One electron on the bare nuclei of thiazole

The 8 nuclei of C₃H₃NS are fixed by this idealized Z-matrix, in bohr and degrees:
C1
C2 C1 2.6
S3 C2 3.25 C1 110
C4 S3 3.25 C2 89 C1 0
N5 C4 2.5 S3 116 C2 0
H6 C1 2.05 C2 125 S3 180
H7 C2 2.05 C1 129 N5 180
H8 C4 2.05 S3 122 C2 180
One nonrelativistic electron in ℝ³ has H = −½Δ − Σ Zᵢ/rᵢ in atomic units. We enclose the deepest levels of this ion, C₃H₃NS⁴³⁺.

Bounds are rounded outwards (lower ones down, upper ones up). Percentages come from the printed numbers.

Near a nucleus Z, the other 7 attract by Φ + U₁ + U₂ + …, where the multipole Uₗ has the angular mean square (Mₗrˡ)²/(2l+1), so M₁ is the field. Its 1s level should be near e = −Z²/2 − Φ. Distances are shown rounded, but all sums use them unrounded.
S3: Φ = 6/4.81 + 2×6/3.25 + 7/4.89 + 1/6.80 + 1/4.65 + 1/4.67 ≈ 6.947, so e ≈ −134.947. The fields, 0.57 from C2, 0.57 from C4, 0.29 from N5, 0.26 from C1 and 3 more, combine to M₁ = 1.40; M₂ = 0.256 and M₃ = 0.079.

Cutting space into disjoint balls and their exterior, with Neumann conditions, lowers every level. For a nucleus alone in a ball of radius d, the slopes of hydrogen's regular s and p solutions at Zd give floors, in units of Z²: S (d = 0.9) has its first two levels above −0.501×256 and −0.127×256; N (d = 0.7) has no level under −0.508×49; C (d = 0.7) has no level under −0.522×36; H (d = 0.6) has no level under −2.557. In S3's ball the others attract by at most Σ Z/(distance − 0.9) ≈ 6/3.91 + 2×6/2.35 + 7/3.99 + 1/5.90 + 1/3.75 + 1/3.77, which rounds up to 9.1. The exterior's potential is harmonic, so it is lowest on some ball's surface. For each ball, here are that attraction, the floors under its first two levels, and the floor under the potential on its surface.
ball | others | first | second | surface
C1 | 13.7 | −32.5 | – | −22.3
C2 | 14.1 | −32.9 | – | −22.7
S3 | 9.1 | −137.4 | −41.7 | −26.9
C4 | 14.6 | −33.4 | – | −23.2
N5 | 12.8 | −37.7 | – | −22.8
H8 (the worst H) | 12.5 | −15.1 | – | −14.2
So at most one level lies under ρ = −41.7, set by S3's second level, and the ground energy is at least −137.4, against −968 for the united atom. The balls tried give no ρ a full hartree above the 1s levels of C and N, so those aren't enclosed.

With that count, Temple's lower bound lies about σ²/(−41.7 − e) under the energy of a trial function with variance σ². A plain 1s has σ² ≈ M₁²/Z² + 9M₂²/2Z⁴ + 45M₃²/Z⁶. The factor 1 + Σ Uₗ(1/(lZ²) + r/((l+1)Z)), over l ≤ L, cancels those multipoles and gains about 9M₁²/4Z⁴ + 15M₂²/2Z⁶ + 525M₃²/8Z⁸.
S3: σ² ≈ 1.40²/256 + 0.256²/14564 + 0.079²/372827 ≈ 0.0077, and with every remainder bounded it is at most 0.0077, costing 0.0077/93.2 = 8.3×10⁻⁵. Polarizing gains 6.7×10⁻⁵ + 2.9×10⁻⁸ + 9.5×10⁻¹¹, and leaves σ² ≤ 5.0×10⁻⁶, 5.1×10⁻⁸, 3.3×10⁻⁸ for L = 1, 2, 3.

Temple's and Ritz's bounds take 0.1 s of interval arithmetic. The table has the level's enclosure without polarization, its widths before rounding as L grows, and the best enclosure.
level | near | L=0 | widths at L=1, 2, 3 | best | width/Φ
1 | S3 | [−134.947525, −134.947442] | 5×10⁻⁸, 5×10⁻¹⁰, 3×10⁻¹⁰ | [−134.947509929, −134.947509928] | 1×10⁻⁸%

To more digits S3's e is in [−134.9474427, −134.9474426], so level 1 lies between 6.72×10⁻⁵ and 6.74×10⁻⁵ below it. The balls' −137.4 was 1.8% too low.